Three-index conditions on a few orbitals: triplet NbN, (8e, 9o)

The bond length is set to 1.67 Å. H is the Coulomb Hamiltonian of 8 electrons in the 9 natural orbitals of a ³A₂ CASSCF/def2-SVP (core potential on Nb) solution, with 6 inner orbitals (4 a₁, 1 b₁, 1 b₂) kept full. This finite model is defined by its integrals in double precision, and its lower bounds say nothing about the continuum.

Orbitals (C2v labels; main atomic weights; outer means beyond the valence shells):
1 (a₁): σ; N 2p 57%, Nb 4d 39%
2 (b₁), 3 (b₂): π; N 2p 59%, Nb 4d 40%
4 (a₂): Nb 4dδ
5 (a₁): Nb 5sσ
6 (b₁), 7 (b₂): π*; Nb 4d 56%, N 2p 41%
8 (a₁): σ*; Nb 4d 42%, N 2p 37%, non-valence 10%
9 (a₁): outer Nb pσ

The determinant Φ with occupations |222110000⟩ and unpaired spins up lies at −110.6643 hartree. E is H's lowest triplet eigenvalue, in millihartree (mEh) from there, and −E will be called the correlation energy. On which orbitals must T1 and T2′ be imposed to mend the DQG lower bound?

Energy bounds are rounded outwards (lower ones down, upper ones up). The gaps and percentages that follow come from the printed numbers.

⟨H⟩ is linear in the one- and two-electron density matrices (the moments), so its minimum under conditions that every state obeys is a lower bound, here certified in interval arithmetic. The minimizing moments are called the optimum. With annihilators a, occupations n = a†a and their total N, ⟨B†B⟩ ≥ 0 for any linear combination B of monomials aa (D), a†a† (Q) or a†a (G). For aaa (T1) or a†aa (T2), the three-electron terms cancel in ⟨B†B + BB†⟩ ≥ 0. T2′ is ⟨B†B + CC†⟩ ≥ 0, where C is of type a†aa and B adds single annihilators to it. The moments are averaged over the triplet (Ψ's below, too), and obey the sum rules ⟨S²⟩ = 2 and ⟨X(N − 8)⟩ = 0 for X = 1 or a†a.

Full CI (1,904 ³A₂ functions) gives a state Ψ with the leading weights |222110000⟩ 0.891, |211111100⟩ 0.017, |112111010⟩ 0.015, |121110110⟩ 0.015, |202112000⟩ 0.014, |220110200⟩ 0.014 and occupations 1.934, 1.922, 1.922, 1.000, 0.998, 0.077, 0.077, 0.065, 0.003. Ψ proves E ≤ −164.69 and is numerically exact, so a lower bound's gap to that is its own slack. DQG gives E ≥ −181.29 in 0.2 s, a gap of 16.60 mEh, or 10% of the correlation energy.

Restricted to k orbitals, T1 and T2′ are matrices with one row for each operator, or k(2k² − k + 1) spin-adapted rows. The DQG optimum, with (uncertified) occupations 1.919, 1.903, 1.903, 0.998, 1.007, 0.092, 0.092, 0.077, 0.008, violates them by over 10⁻⁵ on 17 of the 36 pairs, 70 of the 84 triples and 125 of the 126 quadruples of orbitals. An eigenvalue is the least value of a condition's mean square over B with coefficients of norm 1. Each line below adds the conditions on one of the most violated sets to DQG, or on all sets of a size at once, as separate matrices.
orbitals | rows | lowest eigenvalue | E ≥ | DQG gap closed
{2,4} | 14 | −0.0066 | −181.24 | 0.3%
{3,4} | 14 | −0.0066 | −181.24 | 0.3%
{2,4,6} | 48 | −0.013 | −180.99 | 1.8%
{3,4,7} | 48 | −0.013 | −180.99 | 1.8%
{1,4,8} | 48 | −0.012 | −181.11 | 1.1%
{1,4,5,8} | 116 | −0.016 | −180.69 | 3.6%
{2,4,6,7} | 116 | −0.013 | −180.90 | 2.3%
{3,4,6,7} | 116 | −0.013 | −180.90 | 2.3%
{2,3,4,6} | 116 | −0.013 | −180.92 | 2.2%
all pairs | 504 | – | −181.13 | 1.0%
all triples | 4032 | – | −178.51 | 17%

Now grow the best of those quadruples, 1 [σ], 4 [Nb 4dδ], 5 [Nb 5sσ] and 8 [σ*], by adding each time the orbital that exposes the lowest eigenvalue. The DQG optimum violates T1 on the set. Take B₁ = a₈↓a₈↑a₄↑ and B₂ = a₈↑a₄↓a₁↑ (braces are anticommutators).
rounded mean of | Ψ | DQG
{B₁†, B₁} = n₄↑n₈↑n₈↓ + (1−n₄↑)(1−n₈↑)(1−n₈↓) = 1 − n₄↑ − n₈↑ − n₈↓ + n₄↑n₈↑ + n₄↑n₈↓ + n₈↑n₈↓ | 0.4809 | 0.4755
{B₂†, B₂} = n₁↑n₄↓n₈↑ + (1−n₁↑)(1−n₄↓)(1−n₈↑) | 0.0032 | 0.0002
{B₁†, B₂} = −[n₈↑ + (1−n₈↑)]a†₄↑a†₈↓a₄↓a₁↑ = −a†₄↑a†₈↓a₄↓a₁↑ | 0.0200 | 0.0386
In the last column the cross term's size exceeds the Cauchy–Schwarz limit √(0.4755×0.0002) = 0.0098. For B = B₁ − 8B₂, ⟨B†B + BB†⟩ = 0.4755 + 64×0.0002 − 16×0.0386 = −0.1293, against 0.3657 in Ψ.
The DQG optimum violates T2′ on the set. Take B₁ = a†₄↓a₁↓a₁↑ and B₂ = a†₄↑a₈↑a₁↑.
rounded mean of | Ψ | DQG
{B₁†, B₁} = n₁↑n₁↓(1−n₄↓) + (1−n₁↑)(1−n₁↓)n₄↓ = n₄↓ + n₁↑n₁↓ − n₁↑n₄↓ − n₁↓n₄↓ | 0.481 | 0.472
{B₂†, B₂} = n₁↑(1−n₄↑)n₈↑ + (1−n₁↑)n₄↑(1−n₈↑) | 0.003 | 0.000
{B₁†, B₂} = [n₁↑ + (1−n₁↑)]a†₁↓a†₄↑a₈↑a₄↓ = a†₁↓a†₄↑a₈↑a₄↓ | −0.020 | −0.039
In the last column B₂ has a mean square of about zero, which by Cauchy–Schwarz leaves no room for such a cross term. For B = B₁ + 8B₂, ⟨B†B + BB†⟩ = 0.472 + 64×0.000 − 16×0.039 = −0.152, against 0.353 in Ψ. With 116 rows on {1,4,5,8} (0.3 s), E ≥ −180.69: 3.6% of the DQG gap is closed.

Adding orbital 2, 3, 6, 7 or 9 would expose an eigenvalue of −0.0076, −0.0076, −0.0073, −0.0073 or −0.0036, so 2 [π] is next. The previous optimum violates T1 on the enlarged set. For B = a₅↓a₅↑a₂↑, {B†, B} = n₂↑n₅↑n₅↓ + (1−n₂↑)(1−n₅↑)(1−n₅↓) = 1 − n₂↑ − n₅↑ − n₅↓ + n₂↑n₅↑ + n₂↑n₅↓ + n₅↑n₅↓ has the mean 0.0013 in Ψ, but −0.0010 in that optimum.
The previous optimum violates T2′ on the enlarged set. For B = a†₂↓a₄↓a₄↑, {B†, B} = (1−n₂↓)n₄↑n₄↓ + n₂↓(1−n₄↑)(1−n₄↓) = n₂↓ − n₂↓n₄↑ − n₂↓n₄↓ + n₄↑n₄↓ has the rounded mean 0.000 in Ψ, but −0.007 in that optimum. With 230 rows on {1,2,4,5,8} (0.5 s), E ≥ −180.57: 4.3% of the DQG gap is closed.

Adding orbital 3, 6, 7 or 9 would expose an eigenvalue of −0.015, −0.018, −0.012 or −0.0039, so 6 [π*] is next. The previous optimum violates T1 on the enlarged set. Take B₁ = a₆↓a₆↑a₄↑ and B₂ = a₆↑a₄↓a₂↑.
rounded mean of | Ψ | optimum
{B₁†, B₁} = n₄↑n₆↑n₆↓ + (1−n₄↑)(1−n₆↑)(1−n₆↓) = 1 − n₄↑ − n₆↑ − n₆↓ + n₄↑n₆↑ + n₄↑n₆↓ + n₆↑n₆↓ | 0.480 | 0.474
{B₂†, B₂} = n₂↑n₄↓n₆↑ + (1−n₂↑)(1−n₄↓)(1−n₆↑) | 0.004 | 0.002
{B₁†, B₂} = −[n₆↑ + (1−n₆↑)]a†₄↑a†₆↓a₄↓a₂↑ = −a†₄↑a†₆↓a₄↓a₂↑ | −0.027 | −0.055
In the last column the cross term's size exceeds the Cauchy–Schwarz limit √(0.474×0.002) = 0.031. For B = B₁ + 6B₂, ⟨B†B + BB†⟩ = 0.474 + 36×0.002 − 12×0.055 = −0.114, against 0.300 in Ψ.
The previous optimum violates T2′ on the enlarged set. Take B₁ = a†₄↓a₂↓a₂↑ and B₂ = a†₄↑a₆↑a₂↑.
rounded mean of | Ψ | optimum
{B₁†, B₁} = n₂↑n₂↓(1−n₄↓) + (1−n₂↑)(1−n₂↓)n₄↓ = n₄↓ + n₂↑n₂↓ − n₂↑n₄↓ − n₂↓n₄↓ | 0.480 | 0.475
{B₂†, B₂} = n₂↑(1−n₄↑)n₆↑ + (1−n₂↑)n₄↑(1−n₆↑) | 0.004 | 0.002
{B₁†, B₂} = [n₂↑ + (1−n₂↑)]a†₂↓a†₄↑a₆↑a₄↓ = a†₂↓a†₄↑a₆↑a₄↓ | 0.027 | 0.055
In the last column the cross term's size exceeds the Cauchy–Schwarz limit √(0.475×0.002) = 0.031. For B = B₁ − 6B₂, ⟨B†B + BB†⟩ = 0.475 + 36×0.002 − 12×0.055 = −0.113, against 0.300 in Ψ. With 402 rows on {1,2,4,5,6,8} (0.7 s), E ≥ −179.75: 9.3% of the DQG gap is closed.

Adding orbital 3, 7 or 9 would expose an eigenvalue of −0.017, −0.013 or −0.0044, so 3 [π] is next. With 644 rows on {1,2,3,4,5,6,8} (1.0 s), E ≥ −178.60: 16% of the DQG gap is closed.

Adding orbital 7 or 9 would expose an eigenvalue of −0.025 or −0.0067, so 7 [π*] is next. With 968 rows on {1,2,3,4,5,6,7,8} (2.3 s), E ≥ −171.68: 58% of the DQG gap is closed.

Orbital 9 [outer Nb pσ] comes last. With 1,386 rows on {1,2,3,4,5,6,7,8,9} (4.6 s), E ≥ −166.71: 88% of the DQG gap is closed, and 2.02 mEh (1.2% of the correlation energy) is left.

So 8 of the 9 orbitals, with 70% of the rows, bring 66% of what all 9 gain.